A four-state model of the dipole moment μ_y of triplet nitroxyl, bounded by hand

Nitroxyl, HNO, lies in the yz plane, with z pointing from N to O and H on the +y side. It has N–H = 1.04 Å, N–O = 1.22 Å and ∠HNO = 120°. Take the Coulomb Hamiltonian Ĥ of 10 electrons (6 more are frozen) in 8 orbitals: 4a′² 5a′² 1a″² 6a′² 7a′¹ 2a″¹ of Hartree–Fock (ROHF) in cc-pVDZ, and the 2 virtual combinations closest to the STO-3G space. A is the dipole moment μ_y, Σqy over all charges q, about the centre of nuclear charge (in D).

Keep only the ROHF determinant Φ and the normalized parts 1a″ 6a′ → 7a′ 2a″ of ĤΦ, 4a′ → 7a′ of AΦ and 5a′ 6a′ → 7a′ 9a′ of ĤΦ. In that order, rounding defines a finite model. With rows separated by semicolons, the energy above Φ's, in 0.01 Eh, is
H = [0, 9, 0, 13; 9, 53, −3, 12; 0, −3, 62, −1; 13, 12, −1, 131],
and A = 1.649 + 0.1B, with
B = [0, 0, 16, 0; 0, −8, 0, 0; 16, 0, 11, 0; 0, 0, 0, 1].
Enclose ⟨B⟩ in the lowest eigenvector ψ of H, whose eigenvalue is E₀. Bounds are rounded outwards.

The bounds on s² and 2sΔ, and the second proof's energy U, are rounded up before they are used. Widths and the percentage come from the printed numbers.

Without its first row and column, H has Gershgorin discs that start at 53 − 3 − 12 = 38, 62 − 3 − 1 = 58 and 131 − 12 − 1 = 118. By interlacing, its second eigenvalue is at least β = 38. The discs of B give −16 ≤ B ≤ 27. A trial vector with mean energy U and variance σ² is within an angle of ψ whose sine s obeys s² ≤ σ²/(σ² + (β − U)²). If B has mean b and variance Δ² in it, splitting ψ along and across it gives b − 2sΔ − s²(b + 16) ≤ ⟨B⟩ ≤ b + 2sΔ + s²(27 − b).

Φ itself has U = b = 0, σ² = 9² + 13² = 250 and Δ² = 16² = 256. So s² ≤ 250/(250 + 38²) ≈ 0.148, 2sΔ ≤ 12.4, and ⟨B⟩ lies in [−15, 17].

First-order perturbation theory gives (1, −9/53, 0/62, −13/131), and 20 times that rounds to v = (20, −3, 0, −2). Then v·v = 413, Hv = (−53, −3, 11, −38) and Bv = (0, 24, 320, −2), so U = −975/413 ≈ −2.36077, σ² = 4383/413 − U² ≈ 5.0393, b = −68/413 ≈ −0.165 and Δ² = 102980/413 − b² ≈ 249.3. So s² ≤ 5.0393/(5.0393 + 40.361²) ≈ 0.00309, 2sΔ ≤ 1.76, and ⟨B⟩ lies in [−2.0, 1.7].

Correcting each entry but the first by its residual over H_ii − U gives (20, −3 + 10.1/55.4, −11/64.4, −2 + 42.7/133.4), and 5 times that rounds to v = (100, −14, −1, −8). Then v·v = 10261, Hv = (−230, 65, −12, 85) and Bv = (−16, 112, 1589, −8), so U = −24578/10261 ≈ −2.395283, σ² = 64494/10261 − U² ≈ 0.54797, b = −4693/10261 ≈ −0.457 and Δ² = 2537785/10261 − b² ≈ 247.1. So s² ≤ 0.54797/(0.54797 + 40.395²) ≈ 0.000336, 2sΔ ≤ 0.577, and ⟨B⟩ lies in [−1.1, 0.2].

A second proof needs no gap. If H + λB − L is positive, its mean in ψ gives λ⟨B⟩ ≥ L − E₀ ≥ L − U, with U = −2.3952 from the last v. Each L is just under the lowest eigenvalue of H + λB, found numerically, at the best of 12 round λ of each sign. For λ = 0.05 and L = −2.4298 that matrix is [2.4298, 9, 0.8, 13; 9, 55.0298, −3, 12; 0.8, −3, 64.9798, −1; 13, 12, −1, 133.4798]. Eliminating from the last row up, exactly but shown rounded, leaves [1.16369, 7.83128, 0.89739; 7.83128, 53.95099, −2.9101; 0.89739, −2.9101, 64.97231], then [1.1513, 7.87148; 7.87148, 53.82064], and finally 1.1513 − 7.87148²/53.82064 ≈ 6×10⁻⁵. All pivots are positive, so ⟨B⟩ ≥ (−2.4298 + 2.3952)/0.05 = −0.692.

For λ = −0.05 and L = −2.3895 that matrix is [2.3895, 9, −0.8, 13; 9, 55.7895, −3, 12; −0.8, −3, 63.8395, −1; 13, 12, −1, 133.3395]. Eliminating from the last row up, exactly but shown rounded, leaves [1.12206, 7.83005, −0.7025; 7.83005, 54.70955, −2.91; −0.7025, −2.91, 63.832], then [1.11433, 7.79803; 7.79803, 54.57689], and finally 1.11433 − 7.79803²/54.57689 ≈ 0.0001. All pivots are positive, so ⟨B⟩ ≤ (−2.3895 + 2.3952)/(−0.05) = −0.114.

The second proof's interval is 2.2 times narrower than the first proof's best. Together they put ⟨B⟩ in [−0.692, −0.114], and this model's ⟨A⟩ in [1.5798, 1.6376] D. Diagonalization (uncertified) gives E₀ = −2.3998, a second eigenvalue of 51.4 against β = 38, and ⟨B⟩ = −0.406, of whose size the width is 142%. With all ³A″ states of these orbitals, ⟨A⟩ would be 1.38; the bounds cover neither the truncation nor the rounding.